Delsarte–Yudin and Cohn–Woo three-point bounds for 25 particles on the sphere S³ with the long-range repulsion −√r

N = 25 classical particles lie on the unit sphere in ℝ⁴, and r is the chord between two. The energy E sums −√r over all 300 pairs, and E₀ is its minimum.

Bounds are rounded outwards (lower ones down, upper ones up). The percentages that pairs and triples leave or close come from the printed bounds, and shares of the slack are rounded so that they add up.

With t = x·y = 1 − r²/2, a pair has f(t) = −(2 − 2t)^(1/4). The zonal polynomials of S³ are P₁ = t, P₂ = (4t² − 1)/3, P₃ = 2t³ − t, P₄ = (16t⁴ − 12t² + 1)/5, P₅ = (16t⁵ − 16t³ + 3t)/3, P₆ = (64t⁶ − 80t⁴ + 24t² − 1)/7, … By the addition theorem, each structure factor S_k = 1 + (2/25) Σ_pairs P_k(t) is a sum of squares. For h = Σ c_k P_k,
E = 312.5 c₀ − 12.5 h(1) + Σ_pairs (f − h) + 12.5 Σ_(k≥1) c_k S_k,
so E₀ ≥ 312.5 c₀ − 12.5 h(1) if h ≤ f and c₁, c₂, … ≥ 0.

Where should h touch f? The uniform moments are ⟨t^j⟩ = 0, 1/4, 0, 1/8, 0, 5/64, … If S₁ to S_m vanished, a particle's 24 partners would have Σ t^j = 25⟨t^j⟩ − 1 = −1, 21/4, −1, 17/8, −1, 61/64, … up to j = m. Rule m, the Gauss or Radau quadrature for these sums, puts w partners at each root t of a polynomial. As f's derivatives are nonnegative, its Hermite interpolant there is an h ≤ f. Each has c_k ≥ 0, and proves E₀ ≥ 12.5 Σ w f. The last column is the rule's own 1 + Σ w P_(m+1)(t), which no real configuration can make negative. All entries are calculated from the unrounded t and w.
m | polynomial | t (w) | f(t) | lower bound | S_(m+1)
1 | 24t + 1 | −1/24 (24) | −1.201 | −360.43 | −6.9
2 | (t + 1)(92t − 17) | −1 (4.59), 0.185 (19.41) | −1.414, −1.130 | −355.30 | −6.9
3 | 80t² + 12t − 17 | −0.542 (11.14), 0.392 (12.86) | −1.325, −1.050 | −353.349 | −2.8
4 | (t + 1)(102t² − 10t − 17) | −1 (1.45), −0.362 (12.08), 0.460 (10.48) | −1.414, −1.285, −1.019 | −353.010 | −1.6
5 | 22t³ + 12t² − 7t − 2 | −0.801 (3.8), −0.233 (10.85), 0.488 (9.35) | −1.378, −1.253, −1.006 | −352.9336 | 1.6
At m = 6, the rule has a root outside (−1, 1). Rule 5 has S₇ = 4.1, S₈ = −0.13, S₉ = −0.87, S₁₀ = 1.5, S₁₁ = 0.92. Imposing S_k ≥ 0 up to k = 20 gives −352.9283.

For an explicit h of degree 5, round the nodes to −0.8, −0.8, −0.2, −0.2, 0.5, 0.5 (doubled where h is tangent). Calculated unrounded and shown to 6 decimals, f's divided differences are
order 0: −1.377449, −1.377449, −1.244666, −1.244666, −1, −1
order 1: 0.191312, 0.221306, 0.259305, 0.349523, 0.5
order 2: 0.049989, 0.063333, 0.128882, 0.214967
order 3: 0.022241, 0.050422, 0.122979
order 4: 0.021678, 0.055813
order 5: 0.026258
h = −1.377449 + 0.191312(t + 0.8) + 0.049989(t + 0.8)² + 0.022241(t + 0.8)²(t + 0.2) + 0.021678(t + 0.8)²(t + 0.2)² + 0.026258(t + 0.8)²(t + 0.2)²(t − 0.5)
= −1.189341 + 0.296053t + 0.109709t² + 0.073999t³ + 0.061065t⁴ + 0.026258t⁵
= −1.154281 + 0.341258 P₁ + 0.116631 P₂ + 0.050129 P₃ + 0.019083 P₄ + 0.004923 P₅.
Here f − h = (t + 0.8)²(t + 0.2)²(t − 0.5)² f⁽⁶⁾(ξ)/720 ≥ 0, h(1) = −0.622257 and E₀ ≥ −352.935.

Could real particles follow rule 5? Call its shells A, B, C. The polynomials ℓ_a = Σ ℓ_ak P_k that are 1 on shell a and 0 on the others are 0.1863 − 0.3487 P₁ + 1.0235 P₂, 0.3441 − 0.7639 P₁ − 1.8309 P₂, 0.4696 + 1.1126 P₁ + 0.8074 P₂. Sums of their products would be uniform averages, so a pair in shell c, at t, would carry 25 Σ ℓ_ak ℓ_bk P_k(t)/n_k − ℓ_a(1)δ_bc − ℓ_b(1)δ_ac triangles with the other sides a and b, where n_k = 1, 4, 9 counts harmonics. The table uses the unrounded t and ℓ, and takes each triangle on one of its sides.
ab on c | Gram determinant | count
AA on A | −1.953 | 0.056
AB on A | −0.636 | −0.198
AC on A | 0.105 | 2.938
BB on A | 0.164 | 4.9
BC on A | 0.248 | 6.151
CC on A | −0.5 | 0.262
BB on B | 0.813 | 4.181
BC on B | 0.706 | 3.958
CC on B | 0.359 | 3.242
CC on C | 0.518 | 4.483
The count is negative for AB on A. The count is positive, although a negative determinant forbids the triangle, for AA on A and CC on A.

For three distinct particles x, y, z let u = x·y, v = x·z, p = y·z − uv and q = (1 − u²)(1 − v²). The zonal polynomials of the azimuths about x become Q₀ = 1, Q₁ = p, Q₂ = (3p² − q)/2, Q₃ = (5p³ − 3pq)/2, Q₄ = (35p⁴ − 30p²q + 3q²)/8, Q₅ = (63p⁵ − 70p³q + 15pq²)/8, … Averaged over triples, M_k[i, j] = 23⟨u^i v^j Q_k⟩ + ⟨u^(i+j) (1 − u²)^k⟩ is positive semidefinite, by the same addition theorem, and the Gram determinant requires q ≥ p². A semidefinite program adds this up to total degree D, and interval arithmetic verifies its bound.
D | moments | nearest shells t (w) with w > 0.06, uncertified | lower bound | seconds
10 | 66 | −0.84 (2.8), −0.45 (4.3), −0.16 (7.8), 0.49 (9), 0.58 (0.2) | −352.9267 | 0.2
12 | 101 | …, −0.34 (1.2), −0.18 (7.9), 0.28 (0.8), 0.49 (8.2), 0.59 (0.5) | −352.9214 | 1.0
14 | 146 | …, −0.34 (4), −0.15 (6.2), 0.42 (3.5), 0.52 (5.7), 0.65 (0.1) | −352.9181 | 3.4
16 | 203 | …, −0.42 (2), −0.22 (6.8), −0.03 (1.5), 0.45 (6.2), 0.56 (3.1) | −352.9147 | 27

The best of 1000 numerical descents has, numerically, 6 kinds of site (6 + 6 + 6 + 3 + 2 + 2), with t from −0.914 to 0.609. Its verified energy gives −352.9147 ≤ E₀ ≤ −352.9036. Random positions average −345.186, so the correlation energy (the amount that the upper bound saves) is 7.718. Pairs alone leave 0.32% of the correlation energy. Triples close 6.5% of that at D = 10, 27.9% at D = 12, 41.3% at D = 14 and 55.1% at D = 16, leaving 0.14%.

At D = 14 the gain over pairs (uncertified) falls to 90% without M₀, 6% without M₁, 39% without M₂ and 64% without M₃. It stays above 95% without any one of q ≥ p², M₄ and M₅. These tests don't cover the other constraints. At D = 16, S₁ to S₉ are 0, 0.00021, 0, 0.0011, 0.00063, 2.2, 2.8, 0.28, 0.18 in the relaxed optimum (where 0 means under 10⁻⁴) and 6.0×10⁻¹¹, 3.5×10⁻⁶, 0.00043, 0.0042, 0.087, 2.2, 2.7, 0.22, 0.30 in the trial. On the trial, the certificate's slack comes from penalized triangles (33%), M₄ (24%), M₃ (20%), M₅ (7%), M₂ (6%) and smaller terms (10%). No pair's slack can exceed the gap, so interval bounds on it show that a ground state has every r ≥ 0.32.